Solvable potentials from below for a quadratic-plus-quartic potential in three dimensions

(a) A particle in three dimensions has H = −∇² + V with V = r⁴/4 + 9r² (ħ²/2m = 1). E₀ < E₁ < … are its levels among radial states. Bound the first levels from below, each by its own solvable potential, and enclose the spacing E₁ − E₀.
(b) As in (a), with V = r⁴ + 9r².
(c) As in (a), with V = 4r⁴ + 9r².

Bounds are rounded outwards (lower ones down, upper ones up). Percentages and bounds on E₁ − E₀ come from the rounded numbers as printed.

(a) Here ∇²ψ = ψ″ + 2ψ′/r, with weight r².

By the min–max principle, V ≥ V₀ + C everywhere puts each level at least C above the matching level of V₀. The best V₀ can differ for each n.

Level n = 0. The harmonic potential V₀ = 5776r²/625 has levels eₙ = (76/25)(4n + 3). Since
  V − V₀ + 1/16 = r⁴/4 − 151r²/625 + 1/16 = (1/4)(r² − 1/2)² + 21r²/2500 ≥ 0
min–max gives E₀ ≥ 228/25 − 1/16 = 3623/400.

Level n = 1. The harmonic potential V₀ = 961r²/100 has levels eₙ = (31/10)(4n + 3). Since
  V − V₀ + 3/8 = r⁴/4 − 61r²/100 + 3/8 = (1/4)(r² − 61/50)² + 29/10000 ≥ 0
min–max gives E₁ ≥ 217/10 − 3/8 = 853/40.

Level n = 2. The harmonic potential V₀ = 361r²/36 has levels eₙ = (19/6)(4n + 3). Since
  V − V₀ + 17/16 = r⁴/4 − 37r²/36 + 17/16 = (1/4)(r² − 37/18)² + 1/162 ≥ 0
min–max gives E₂ ≥ 209/6 − 17/16 = 1621/48.

Upper bounds. The eigenvalues of H on any two-dimensional subspace, its Ritz values, lie above E₀ and E₁ in turn. Take φ = e^(−19r²/12) and the orthogonal χ = (r² − 9/19)φ. Matrix elements are taken as (g, Hh) = ∫(g′h′ + Vgh). Averaging over the normalized φ², ⟨rⁿ⁺²⟩/⟨rⁿ⟩ = 3(n + 3)/19, so ⟨r²⟩ = 9/19, ⟨r⁴⟩ = 135/361, ⟨r⁶⟩ = 2835/6859 and ⟨r⁸⟩ = 76545/130321. Then
  (φ, Hφ) = ⟨r⁴/4 + 685r²/36⟩ = 135/1444 + 685/76 = 6575/722
  (φ, Hχ) = ⟨r⁶/4 + 6467r⁴/342 − 3499r²/228⟩ = 2835/27436 + 97005/13718 − 10497/1444 = −1299/13718
  (χ, Hχ) = ⟨r⁸/4 + 12853r⁶/684 − 132719r⁴/4332 + 20605r²/1444⟩ = 76545/521284 + 4048695/521284 − 5972355/521284 + 185445/27436 = 419085/130321
  ‖χ‖² = ⟨r⁴ − 18r²/19 + 81/361⟩ = 135/361 − 162/361 + 81/361 = 54/361
The Ritz values solve (E − 6575/722)(E − 46565/2166) = 187489/3127704, so E₀ ≤ 33145/2166 − √((6710/1083)² + 187489/3127704) < 9.102 and E₁ ≤ 33145/2166 + √((6710/1083)² + 187489/3127704) < 21.503.

So 9.057 ≤ E₀ ≤ 9.102 and 21.325 ≤ E₁ ≤ 21.503, which gives 12.223 ≤ E₁ − E₀ ≤ 12.446. Numerically (not certified) the levels are 9.1016, 21.4977 and 34.1885, so the lower bounds 9.057, 21.325 and 33.770 miss by 0.36%, 1.4% and 3.4% of the first spacing.

(b) Level n = 0. The harmonic potential V₀ = 256r²/25 has levels eₙ = (16/5)(4n + 3). Since
  V − V₀ + 25/64 = r⁴ − 31r²/25 + 25/64 = (r² − 5/8)² + r²/100 ≥ 0
min–max gives E₀ ≥ 48/5 − 25/64 = 2947/320.

Level n = 1. The harmonic potential V₀ = 100r²/9 has levels eₙ = (10/3)(4n + 3). Since
  V − V₀ + 9/8 = r⁴ − 19r²/9 + 9/8 = (r² − 19/18)² + 7/648 ≥ 0
min–max gives E₁ ≥ 70/3 − 9/8 = 533/24.

Level n = 2. The harmonic potential V₀ = 49r²/4 has levels eₙ = (7/2)(4n + 3). Since
  V − V₀ + 169/64 = r⁴ − 13r²/4 + 169/64 = (r² − 13/8)² ≥ 0
min–max gives E₂ ≥ 77/2 − 169/64 = 2295/64.

Upper bounds. Take φ = e^(−7r²/4) and the orthogonal χ = (r² − 3/7)φ. Averaging over the normalized φ², ⟨rⁿ⁺²⟩/⟨rⁿ⟩ = (n + 3)/7, so ⟨r²⟩ = 3/7, ⟨r⁴⟩ = 15/49, ⟨r⁶⟩ = 15/49 and ⟨r⁸⟩ = 135/343. Then
  (φ, Hφ) = ⟨r⁴ + 85r²/4⟩ = 15/49 + 255/28 = 1845/196
  (φ, Hχ) = ⟨r⁶ + 583r⁴/28 − 451r²/28⟩ = 15/49 + 8745/1372 − 1353/196 = −153/686
  (χ, Hχ) = ⟨r⁸ + 571r⁶/28 − 3139r⁴/98 + 2725r²/196⟩ = 135/343 + 8565/1372 − 47085/4802 + 8175/1372 = 13395/4802
  ‖χ‖² = ⟨r⁴ − 6r²/7 + 9/49⟩ = 15/49 − 18/49 + 9/49 = 6/49
The Ritz values solve (E − 1845/196)(E − 4465/196) = 7803/19208, so E₀ ≤ 3155/196 − √((655/98)² + 7803/19208) < 9.39 and E₁ ≤ 3155/196 + √((655/98)² + 7803/19208) < 22.82.

So 9.20 ≤ E₀ ≤ 9.39 and 22.20 ≤ E₁ ≤ 22.82, which gives 12.81 ≤ E₁ − E₀ ≤ 13.62. Numerically (not certified) the levels are 9.381, 22.785 and 37.095, so the lower bounds 9.20, 22.20 and 35.85 miss by 1.4%, 4.4% and 9.3% of the first spacing.

(c) Level n = 0. The harmonic potential V₀ = 49r²/4 has levels eₙ = (7/2)(4n + 3). Since
  V − V₀ + 2/3 = 4r⁴ − 13r²/4 + 2/3 = 4(r² − 13/32)² + 5/768 ≥ 0
min–max gives E₀ ≥ 21/2 − 2/3 = 59/6.

Level n = 1. The harmonic potential V₀ = 16r² has levels eₙ = 4(4n + 3). Since
  V − V₀ + 49/16 = 4r⁴ − 7r² + 49/16 = 4(r² − 7/8)² ≥ 0
min–max gives E₁ ≥ 28 − 49/16 = 399/16.

Level n = 2. The harmonic potential V₀ = 81r²/4 has levels eₙ = (9/2)(4n + 3). Since
  V − V₀ + 8 = 4r⁴ − 45r²/4 + 8 = 4(r² − 45/32)² + 23/256 ≥ 0
min–max gives E₂ ≥ 99/2 − 8 = 83/2.

Upper bounds. Take φ = e^(−13r²/6) and the orthogonal χ = (r² − 9/26)φ. Averaging over the normalized φ², ⟨rⁿ⁺²⟩/⟨rⁿ⟩ = 3(n + 3)/26, so ⟨r²⟩ = 9/26, ⟨r⁴⟩ = 135/676, ⟨r⁶⟩ = 2835/17576 and ⟨r⁸⟩ = 76545/456976. Then
  (φ, Hφ) = ⟨4r⁴ + 250r²/9⟩ = 135/169 + 125/13 = 1760/169
  (φ, Hχ) = ⟨4r⁶ + 3088r⁴/117 − 713r²/39⟩ = 2835/4394 + 11580/2197 − 2139/338 = −906/2197
  (χ, Hχ) = ⟨4r⁸ + 2926r⁶/117 − 18295r⁴/507 + 4505r²/338⟩ = 76545/114244 + 460845/114244 − 823275/114244 + 40545/8788 = 60300/28561
  ‖χ‖² = ⟨r⁴ − 9r²/13 + 81/676⟩ = 135/676 − 81/338 + 81/676 = 27/338
The Ritz values solve (E − 1760/169)(E − 13400/507) = 182408/85683, so E₀ ≤ 9340/507 − √((4060/507)² + 182408/85683) < 10.29 and E₁ ≤ 9340/507 + √((4060/507)² + 182408/85683) < 26.57.

So 9.83 ≤ E₀ ≤ 10.29 and 24.93 ≤ E₁ ≤ 26.57, which gives 14.64 ≤ E₁ − E₀ ≤ 16.74. Numerically (not certified) the levels are 10.275, 26.461 and 44.770, so the lower bounds 9.83, 24.93 and 41.50 miss by 2.7%, 9.5% and 20% of the first spacing.